Sharing the field among bonds: the XYZ model in a field on a graph of five sites and five bonds

Each site has a spin ½ with Pauli matrices X, Y, Z, and a string is a product of these. Enclose the lowest eigenvalue E₀ of
  (a) H = −16X₁X₂ + 2Z₁Z₂ − 7X₁X₃ + Y₁Y₃ + 2Z₁Z₃ − 7X₂X₃ + Y₂Y₃ + 2Z₂Z₃ − 17X₃X₄ − Y₃Y₄ + Z₃Z₄ − 16X₄X₅ + 2Z₄Z₅ − 9Z₁ − 9Z₂ − 12Z₃ − 12Z₄ − 6Z₅
  (b) H = −4X₁X₂ − Z₁Z₂ − 2X₁X₃ − Z₁Z₃ − 2X₂X₃ − Z₂Z₃ − 3X₃X₄ − Y₃Y₄ − Z₃Z₄ − 3X₄X₅ − Z₁ − Z₂ − 2Z₃ − 2Z₄ − 8Z₅
  (c) H = −4X₁X₂ − Y₁Y₂ + 2Z₁Z₂ − 2X₁X₃ − 2X₂X₃ − 4X₃X₄ − Y₃Y₄ + 2Z₃Z₄ − 2X₄X₅ − 2Y₄Y₅ − Z₁ − Z₂ − Z₃ − 6Z₄ − 3Z₅

Bounds are rounded outwards (lower ones down, upper ones up). Percentages come from the rounded numbers as printed.

(a) Giving each term its own lowest eigenvalue, E₀ ≥ −123. On one bond, ZZ = q = ±1 is conserved, so YY = −qXX and the second Z is q times the first. That leaves two anticommuting strings, so xXX + yYY + zZZ with fields −b and −b′ has the lowest level qz − √((x − qy)² + (b + qb′)²), listed below for q = 1 and then −1. Each site's field may be divided among its bonds so as to raise the total. Split H into the left sides of
  −16X₁X₂ + 2Z₁Z₂ − 6Z₁ − 6Z₂ ≥ min(2 − √(16² + 12²), −2 − √(16² + 0²)) = −18
  −7X₁X₃ + Y₁Y₃ + 2Z₁Z₃ − 3Z₁ − 3Z₃ ≥ min(2 − √(8² + 6²), −2 − √(6² + 0²)) = −8
  −7X₂X₃ + Y₂Y₃ + 2Z₂Z₃ − 3Z₂ − 3Z₃ ≥ −8
  −17X₃X₄ − Y₃Y₄ + Z₃Z₄ − 6Z₃ − 6Z₄ ≥ min(1 − √(16² + 12²), −1 − √(18² + 0²)) = −19
  −16X₄X₅ + 2Z₄Z₅ − 6Z₄ − 6Z₅ ≥ −18
So E₀ ≥ −71.

Both values of q tie on every bond, as these fields are tuned to make a product state exact. With ⟨Z⟩ = 1/3 and ⟨X⟩ = 2√2/3 on every site, ⟨H⟩ = −63·(8/9) + 9·(1/9) − 48·(1/3) = −71. The bounds meet, so E₀ = −71.

(b) Term by term, E₀ ≥ −33. Split H into the left sides of
  −4X₁X₂ − Z₁Z₂ − 2Z₁ ≥ min(−1 − √(4² + 2²), 1 − √(4² + 2²)) = −1 − 2√5
  −2X₁X₃ − Z₁Z₃ + Z₁ − 2Z₃ ≥ min(−1 − √(2² + 1²), 1 − √(2² + 3²)) = −1 − √5
  −2X₂X₃ − Z₂Z₃ − Z₂ ≥ min(−1 − √(2² + 1²), 1 − √(2² + 1²)) = −1 − √5
  −3X₃X₄ − Y₃Y₄ − Z₃Z₄ − 2Z₄ ≥ min(−1 − √(2² + 2²), 1 − √(4² + 2²)) = −1 − 2√2
  −3X₄X₅ − 8Z₅ ≥ min(−√(3² + 8²), −√(3² + 8²)) = −√73
So E₀ ≥ −4 − 2√2 − 4√5 − √73 ≥ −24.3168.

For an upper bound, start from the state with X₁X₂ = Z₁Z₂ = Z₃ = Z₄ = Z₅ = 1. With c = cos θ and s = sin θ, U = exp(iθG/2) has U†PU = cP + i·sPG if P anticommutes with G. Apply U in turn for
  G = X₂Y₃, c₁ = 21/29, s₁ = −20/29
  G = X₁Y₂, c₂ = 4/5, s₂ = 3/5
  G = X₃Y₄, c₃ = 15/17, s₃ = −8/17
  G = X₄Y₅, c₄ = 24/25, s₄ = −7/25
Only products of the fixed strings have nonzero means in the starting state, so ⟨X₁X₂⟩ = c₂ = 4/5, ⟨Z₁Z₂⟩ = c₁ = 21/29, ⟨X₁X₃⟩ = −s₁ = 20/29, ⟨Z₁Z₃⟩ = s₂c₃ = 9/17, ⟨X₂X₃⟩ = −s₁c₂ = 16/29, ⟨Z₂Z₃⟩ = c₁s₂c₃ = 189/493, ⟨X₃X₄⟩ = −s₃ = 8/17, ⟨Y₃Y₄⟩ = c₁s₃c₄ = −4032/12325, ⟨Z₃Z₄⟩ = c₁c₄ = 504/725, ⟨X₄X₅⟩ = −s₄ = 7/25, ⟨Z₁⟩ = c₁s₂ = 63/145, ⟨Z₂⟩ = s₂ = 3/5, ⟨Z₃⟩ = c₁c₃ = 315/493, ⟨Z₄⟩ = c₃c₄ = 72/85, ⟨Z₅⟩ = c₄ = 24/25. This gives ⟨H⟩ = −4·(4/5) − 21/29 − 2·(20/29) − 9/17 − 2·(16/29) − 189/493 − 3·(8/17) + 4032/12325 − 504/725 − 3·(7/25) − 63/145 − 3/5 − 2·(315/493) − 2·(72/85) − 8·(24/25) ≤ −21.6259.

Hence −24.3168 ≤ E₀ ≤ −21.6259, a gap of 12% of the trial energy's depth below the spectrum's mean (at 0). Numerically (uncertified) E₀ ≈ −22.0563, so the lower bound has 84% of the slack.

(c) Term by term, E₀ ≥ −34. Split H into the left sides of
  −4X₁X₂ − Y₁Y₂ + 2Z₁Z₂ − Z₁ − Z₂ ≥ min(2 − √(3² + 2²), −2 − √(5² + 0²)) = −7
  −2X₁X₃ + (1/2)Z₃ ≥ min(−√(2² + (1/2)²), −√(2² + (1/2)²)) = −√17/2
  −2X₂X₃ + Z₃ ≥ min(−√(2² + 1²), −√(2² + 1²)) = −√5
  −4X₃X₄ − Y₃Y₄ + 2Z₃Z₄ − (5/2)Z₃ − (9/2)Z₄ ≥ min(2 − √(3² + 7²), −2 − √(5² + 2²)) = −2 − √29
  −2X₄X₅ − 2Y₄Y₅ − (3/2)Z₄ − 3Z₅ ≥ min(−√(0² + (9/2)²), −√(4² + (3/2)²)) = −9/2
So E₀ ≥ −27/2 − √5 − √17/2 − √29 ≥ −23.1828.

For an upper bound, start from the state with X₁X₂ = Z₄ = Z₅ = 1, Z₁Z₂ = Z₃ = −1. Apply U in turn for
  G = Y₃X₄, c₁ = 21/29, s₁ = 20/29
  G = Y₁Z₂X₃, c₂ = 4/5, s₂ = 3/5
Then ⟨X₁X₂⟩ = ⟨Z₅⟩ = 1, ⟨Y₁Y₂⟩ = c₂ = 4/5, ⟨Z₁Z₂⟩ = ⟨Z₃Z₄⟩ = −c₂ = −4/5, ⟨X₁X₃⟩ = ⟨X₂X₃⟩ = s₂ = 3/5, ⟨X₃X₄⟩ = s₁ = 20/29, ⟨Y₃Y₄⟩ = s₁c₂ = 16/29, ⟨X₄X₅⟩ = ⟨Y₄Y₅⟩ = ⟨Z₁⟩ = ⟨Z₂⟩ = 0, ⟨Z₃⟩ = −c₁c₂ = −84/145, ⟨Z₄⟩ = c₁ = 21/29. This gives ⟨H⟩ = −4 − 4/5 + 2·(−4/5) − 2·(3/5) − 2·(3/5) − 4·(20/29) − 16/29 + 2·(−4/5) + 84/145 − 6·(21/29) − 3 = −2969/145 ≤ −20.4758.

Hence −23.1828 ≤ E₀ ≤ −20.4758, a gap of 13% of the trial energy's depth below the spectrum's mean (at 0). Numerically E₀ ≈ −20.7964, so the lower bound has 88% of the slack.